The transverse-field Ising model on an 8-site fragment of the body-centred cubic lattice, at Γ = 1

With Pauli matrices on 8 sites, H = C − Γ Σ Xᵢ and C = Σ J ZᵢZⱼ over 11 bonds:
J = 2 on 1–3, 2–3, 3–5, 3–6
J = 1 on 3–7, 4–7, 7–8
J = −1 on 1–4, 2–4, 5–8, 6–8
Bound the lowest energy E₀.

Bounds are rounded outwards (lower ones down, upper ones up), and the values g(b) are rounded down before they are summed. Errors come from the printed bounds.

C is least, −13, in 2 configurations, such as {3,7} down, which frustrates 3–7. So −13 − 8×1 = −21 ≤ E₀ ≤ −13. Give each site half of its bonds' energy, of size at most ½Σ|J|. Xᵢ anticommutes with that, so E₀ ≥ −7×√(1² + 1.5²) − √(1² + 4.5²) ≥ −17.230. That ignores frustration. Sharing out only 0.95C, and bounding the rest by C's minimum, E₀ ≥ −0.05×13 − 7×√(1² + 1.425²) − √(1² + 4.275²) ≥ −17.227.

No off-diagonal element is positive, so E₀ ≥ min Hψ/ψ over configurations, for any ψ > 0 (Barta). Take ψ = r^(C/2) with r = 0.746. If flipping site i raises C by 2bᵢ, then Hψ/ψ = Σ g(bᵢ) with g(b) = −b/2 − 0.746ᵇ, which is at least −4.572 at b = 9, −3.629 at 7, −2.732 at 5, −1.916 at 3, −1.246 at 1, −0.841 at −1, −0.909 at −3, −1.829 at −5, −4.278 at −7, −9.475 at −9. The worst configuration at each value of C:
C | configurations | down spins of the worst | Hψ/ψ
−13 | 2 | {3,7} | g(7) + 6g(3) + g(1) ≥ −16.371
−11 | 2 | {3} | g(9) + 4g(3) + 2g(1) + g(−1) ≥ −15.569
−9 | 4 | {3,4} | g(9) + 2g(3) + 4g(1) + g(−1) ≥ −14.229
−7 | 22 | {1,2,4,5,6} | g(7) + 3g(3) + 2g(1) + g(−1) + g(−3) ≥ −13.619
−5 | 28 | {1,3} | g(5) + 3g(3) + g(1) + 2g(−1) + g(−3) ≥ −12.317
−3 | 24 | {3,4,5} | g(5) + g(3) + 3g(1) + 2g(−1) + g(−3) ≥ −10.977
−1 | 46 | {1,2,5,6} | g(7) + 4g(1) + 3g(−3) ≥ −11.34
1 | 46 | {7} | 3g(3) + 4g(−1) + g(−7) ≥ −13.39
3 | 24 | {1,4} | g(3) + 2g(1) + 3g(−1) + g(−3) + g(−5) ≥ −9.669
5 | 28 | {1,2,3,5,7} | g(3) + 2g(1) + g(−1) + 3g(−3) + g(−5) ≥ −9.805
7 | 22 | {} | 2g(1) + 4g(−1) + g(−3) + g(−9) ≥ −16.24
9 | 4 | {4} | g(1) + 4g(−1) + 2g(−3) + g(−9) ≥ −15.903
11 | 2 | {1,2,3,5,6,7} | g(1) + 2g(−1) + 4g(−3) + g(−9) ≥ −16.039
13 | 2 | {1,2,3,5,6} | g(−1) + 6g(−3) + g(−7) ≥ −10.573
So Barta's bound is E₀ ≥ −16.371.

The eigenvector certifies −14.56119 ≤ E₀ ≤ −14.56118. It has mean X ≈ 0.39, and weight ≈ 0.66 on the 2 minima of C. Optimized Barta and Rayleigh bounds, with sizes counted after symmetry, and errors from that upper end relative to the 1.56118 that it gains below −13:
  log ψ ∝ C (1 parameter): −16.358 (115%) and −14.244 (20%)
  a weight per bond (4 parameters): −15.564 (64%) and −14.376 (12%)
  + ZᵢZⱼ at distance 2 (9 parameters): −14.721 (10%) and −14.502 (3.8%)
  + all ZᵢZⱼ (10 parameters): −14.673 (7.2%) and −14.516 (2.9%)
  + any function of each bᵢ (17 parameters): −14.609 (3.1%) and −14.545 (1.0%)
Minimizing ⟨H⟩ subject only to ⟨O†O⟩ ≥ 0 needs no enumeration. It gives −14.829 (17%; 34 moments) with O spanned by 1 and single Paulis, −14.829 (17%; 56 moments) with bond ZZ too and −14.577 (1.0%; 224 moments, 0.1 s) with all bond strings.

The two simple lower bounds at other fields, each retuned, with wC shared out among the sites and the rest bounded by C's minimum:
Γ | w | anticommutation ≥ | r | Barta ≥ | E₀ ≤
0.25 | 0.25 | −14.06 | 0.624 | −13.53 | −13.09
3 | 1 | −28.89 | 0.8642 | −28.30 | −26.03
10 | 1 | −81.75 | 0.952 | −81.48 | −80.57